Anticommutation bounds for the Γ model on a trivalent cage of 1 triangle, 4 quadrilaterals, 1 pentagon and 2 hexagons

With Pauli matrices X, Y, Z on 12 sites, H is the sum of
−YᵢZⱼ − ZᵢYⱼ on i–j = 1–3, 2–11, 4–7, 5–10, 6–9, 8–12
−XᵢZⱼ − ZᵢXⱼ on i–j = 1–12, 2–3, 4–5, 6–7, 8–9, 10–11
−XᵢYⱼ − YᵢXⱼ on i–j = 1–2, 3–4, 5–6, 7–8, 9–10, 11–12
Bound its lowest eigenvalue E₀.

Bounds, including those on the stars' eigenvalues, are rounded outwards (lower ones down, upper ones up). Percentages come from the printed bounds.

The 36 terms alone give E₀ ≥ −36×1 = −36. If strings P anticommute in pairs, (Σ cP)² = Σ c². Split H into such groups, and add up their minima:
  −Y₁Z₃ − Z₂X₃ − Y₃X₄ ≥ −√3
  −Z₁Y₃ − X₁Z₁₂ − Y₁X₂ ≥ −√3
  −Y₂Z₁₁ − Z₁₀X₁₁ − Y₁₁X₁₂ ≥ −√3
  −Z₂Y₁₁ − X₂Z₃ − X₁Y₂ ≥ −√3
  −Y₄Z₇ − Z₆X₇ − Y₇X₈ ≥ −√3
  −Z₄Y₇ − X₄Z₅ − X₃Y₄ ≥ −√3
  −Y₅Z₁₀ − X₁₀Z₁₁ − X₉Y₁₀ ≥ −√3
  −Z₅Y₁₀ − Z₄X₅ − Y₅X₆ ≥ −√3
  −Y₆Z₉ − Z₈X₉ − Y₉X₁₀ ≥ −√3
  −Z₆Y₉ − X₆Z₇ − X₅Y₆ ≥ −√3
  −Y₈Z₁₂ − Z₁X₁₂ − X₁₁Y₁₂ ≥ −√3
  −Z₈Y₁₂ − X₈Z₉ − X₇Y₈ ≥ −√3
So E₀ ≥ −12×√3 ≥ −20.785.

Or split H into stars, each with half of each of one site's bonds. Their lowest eigenvalues are at least −1.708 for {1…12}, so E₀ ≥ −20.496.

From above, take a stabilizer state with Y₅Z₁₀ = Z₅Y₁₀ = Y₆Z₉ = Z₆Y₉ = X₁Y₂ = Y₁X₂ = X₃Y₄ = Y₃X₄ = X₇Y₈ = Y₇X₈ = X₁₁Y₁₂ = Y₁₁X₁₂ = +1. The other 24 terms average 0, as each anticommutes with one of these (Y₁Z₃ with X₁Y₂, Z₁Y₃ with X₁Y₂, Y₂Z₁₁ with Y₁X₂, Z₂Y₁₁ with X₁Y₂, Y₄Z₇ with Y₃X₄, Z₄Y₇ with X₃Y₄, Y₈Z₁₂ with Y₇X₈, Z₈Y₁₂ with X₇Y₈, …). So E₀ ≤ −12×1 = −12.

A Lanczos vector on 4096 states certifies E₀ ≤ −18.00543. Relative to that upper bound, the groups are 15% off, the stars 14% and the stabilizer state 33%. A moment bound minimizes ⟨H⟩ requiring only ⟨O†O⟩ ≥ 0, for O in the span of 1 and:
  the 36 single Paulis (594 moments after symmetry, 0.1 s): E₀ ≥ −35.339, 96.3% off
  the 36 terms, knowing only which anticommute (Lovász): E₀ ≥ −20.785, 15% off
  the terms, with their true products (555 moments, 0.1 s): E₀ ≥ −20.741, 15% off

Uncertified means of each type of term:
term | Lovász | last relaxation | a ground state
YZ | 0.577 | 0.583 | 0.469
ZY | 0.577 | 0.569 | 0.441
XZ | 0.577 | 0.583 | 0.551
ZX | 0.577 | 0.569 | 0.527
XY | 0.577 | 0.568 | 0.494
YX | 0.577 | 0.584 | 0.518